Two-sided bounds on the detachment energies of PH₂⁻

PH₂⁻ lies in the yz plane, with z pointing from P along the bisector of its two equal bonds. It has P–H = 1.45 Å and ∠HPH = 91°. Ĥ is the Coulomb Hamiltonian of 8 electrons (10 more are frozen) in 6 orbitals: 4a₁² 2b₂² 5a₁² 2b₁² of Hartree–Fock (RHF) in aug-cc-pVDZ, and the 2 virtual combinations closest to the STO-3G space. Its rounded integrals define a finite-basis problem, not the continuum one. Energies are in eV, with totals counted from E(RHF) = −341.877 Eh. The Fock levels are 4a₁ −15.16 (66% on P), 2b₂ −7.12 (62% on H), 5a₁ −4.51 (77% on P), 2b₁ −1.23, 3b₂ 17.03 (62% on P) and 6a₁ 19.46 (56% on P). Percentages are uncertified weights of orbitals on sets of like atoms and, below, of vectors in excitations i → a of the RHF determinant (only the largest are listed).

ψ is the lowest of 37 ¹A₁ states (in C₂v). Bound the vertical detachment energies I₁ ≤ I₂ ≤ …, counted within each symmetry, to ²B₁, ²A₁ and ²B₂ states of PH₂ in the same orbitals, with trial spaces of up to n + 1 holes and n particles (1h, 2h1p, …) and sharp floors under higher levels. Bounds are rounded outwards. Widths are taken from the printed bounds; other table entries, intermediate steps and diagnostics use unrounded values.

As exceptions, the intervals for I + ε and comparisons between bounds come from the printed numbers. In the tables, the Ritz value θ₁ is an upper bound, and so is rounded up.

A converged Temple bound fixes ψ's energy at −0.8064. Counted from there, Ritz values θ_j are upper bounds on I_j. Let W be the Gram matrix of their residuals, with W₁₁ = σ₁². Let β_m be level m + 1, rounded down after an untimed diagonalization and proved by a Cholesky factorization, so that I_(m+1) ≥ β_m. If θ_m < β_m, the eigenvalues of the m×m matrix θ_j δ_jk − W_jk/√((β_m − θ_j)(β_m − θ_k)) are lower bounds on I₁ to I_m (Lehmann; Temple for m = 1).

²B₁ has 49 states, beginning with 96% 2b₁ hole, 69% 2b₂ 2b₁ → 3b₂, 62% 5a₁ 2b₁ → 6a₁ and 63% 5a₁ 2b₁ → 6a₁, and β₁ = 13.05, β₂ = 15.37 and β₃ = 15.98. The bare 2b₁ hole has θ = 1.230 + 0.806, and 18% of its variance is from 2h1p terms; its largest part is 16% 2b₂ 5a₁ 2b₁ → 3b₂ 6a₁. At 2h1p, θ₁ = 1.736, θ₂ = 13.742, W₁₁ = 26.81, W₂₂ = 20.28 and |W₁₂| = 1.432. Temple gives I₁ ≥ 1.736 − 26.81/(13.05 − 1.736) ≈ −0.64. For m = 2 the diagonal is 1.736 − 26.81/13.634 = −0.23 and 13.742 − 20.28/1.628 = 1.28, and the coupling 1.432/√(13.634×1.628) = 0.304, so I₁ ≥ −0.29 and I₂ ≥ 1.34.
space | size | ms | θ₁ | σ₁ | I₁ ≥ (m = 1) | I₁ ≥ (m = 2) | I₁ ≥ (m = 3) | I₂ without β₁
1h | 1 | 0.3 | 2.04 | 5.84 | −1.07 | – | – | –
2h1p | 7 | 0.4 | 1.74 | 5.18 | −0.64 | −0.29 | – | [1.34, 13.75]
3h2p | 27 | 0.5 | 0.961 | 1.03 | 0.874 | 0.884 | −2.046 | [6.50, 13.45]
4h3p | 44 | 0.7 | 0.953 | 0.780 | 0.902 | 0.910 | 0.910 | [12.988, 13.063]
At 3h2p, m = 3 is 35 times looser than Temple.

²A₁ has 59 states, beginning with 96% 5a₁ hole, 67% 2b₁² → 6a₁, 50% 4a₁ hole and 40% 5a₁² → 6a₁, and β₁ = 12.43, β₂ = 13.80 and β₃ = 17.60. The bare 5a₁ hole has θ = 4.505 + 0.806, and 38% of its variance is from 2h1p terms; its largest part is 14% 2b₂² 5a₁ → 3b₂². At 2h1p, Temple gives I₁ ≥ 4.749 − 4.474²/(12.43 − 4.749) ≈ 2.14.
space | size | ms | θ₁ | σ₁ | I₁ ≥ (m = 1) | I₁ ≥ (m = 2) | I₁ ≥ (m = 3) | I₃ without β₂
1h | 2 | 0.5 | 5.32 | 5.80 | 0.58 | – | – | –
2h1p | 12 | 0.4 | 4.75 | 4.47 | 2.14 | −67.94 | 3.15 | [8.99, 14.74]
3h2p | 35 | 0.5 | 4.197 | 1.00 | 4.074 | 2.950 | 4.121 | [12.49, 14.02]
4h3p | 53 | 0.7 | 4.184 | 0.515 | 4.151 | 4.156 | 4.163 | [13.69, 13.82]
At 2h1p, m = 3 is 1.6 times as tight as Temple. At 2h1p, m = 2 is 28 times looser than Temple.

²B₂ has 56 states, beginning with 95% 2b₂ hole, 94% 2b₁² → 3b₂, 73% 5a₁² → 3b₂ and 45% 2b₂ 5a₁ → 6a₁, and β₁ = 10.54, β₂ = 16.25 and β₃ = 20.54. The bare 2b₂ hole has θ = 7.115 + 0.806, and 43% of its variance is from 2h1p terms; its largest part is 18% 4a₁ 2b₂ → 6a₁. At 2h1p, Temple gives I₁ ≥ 7.296 − 4.058²/(10.54 − 7.296) ≈ 2.2.
space | size | ms | θ₁ | σ₁ | I₁ ≥ (m = 1) | I₁ ≥ (m = 2) | I₁ ≥ (m = 3)
1h | 1 | 0.6 | 7.93 | 5.29 | −2.76 | – | –
2h1p | 11 | 0.6 | 7.30 | 4.06 | 2.22 | 5.44 | 6.03
3h2p | 33 | 0.6 | 6.844 | 0.932 | 6.607 | 6.743 | 6.777
4h3p | 51 | 0.6 | 6.8270 | 0.364 | 6.7912 | 6.8128 | 6.8172
At 2h1p, m = 3 is 4.0 times as tight as Temple.

The best bounds, including those from β, compare with Koopmans' theorem (ε is the Fock level, as rounded) as follows, for the distinct tabulated levels enclosed to within 2 eV:
state | largest part | I | width/I | Koopmans' −ε | I + ε
1 ²B₁ | 96% 2b₁ hole | [0.910, 0.953] | 4.6% | 1.23 | [−0.320, −0.277]
1 ²A₁ | 96% 5a₁ hole | [4.163, 4.184] | 0.50% | 4.51 | [−0.347, −0.326]
1 ²B₂ | 95% 2b₂ hole | [6.8172, 6.8270] | 0.14% | 7.12 | [−0.3028, −0.2930]
2 ²B₁ | 69% 2b₂ 2b₁ → 3b₂ | [13.05, 13.063] | 0.10% | – | –
3 ²A₁ | 50% 4a₁ hole | [13.80, 13.82] | 0.14% | 15.16 | [−1.36, −1.34]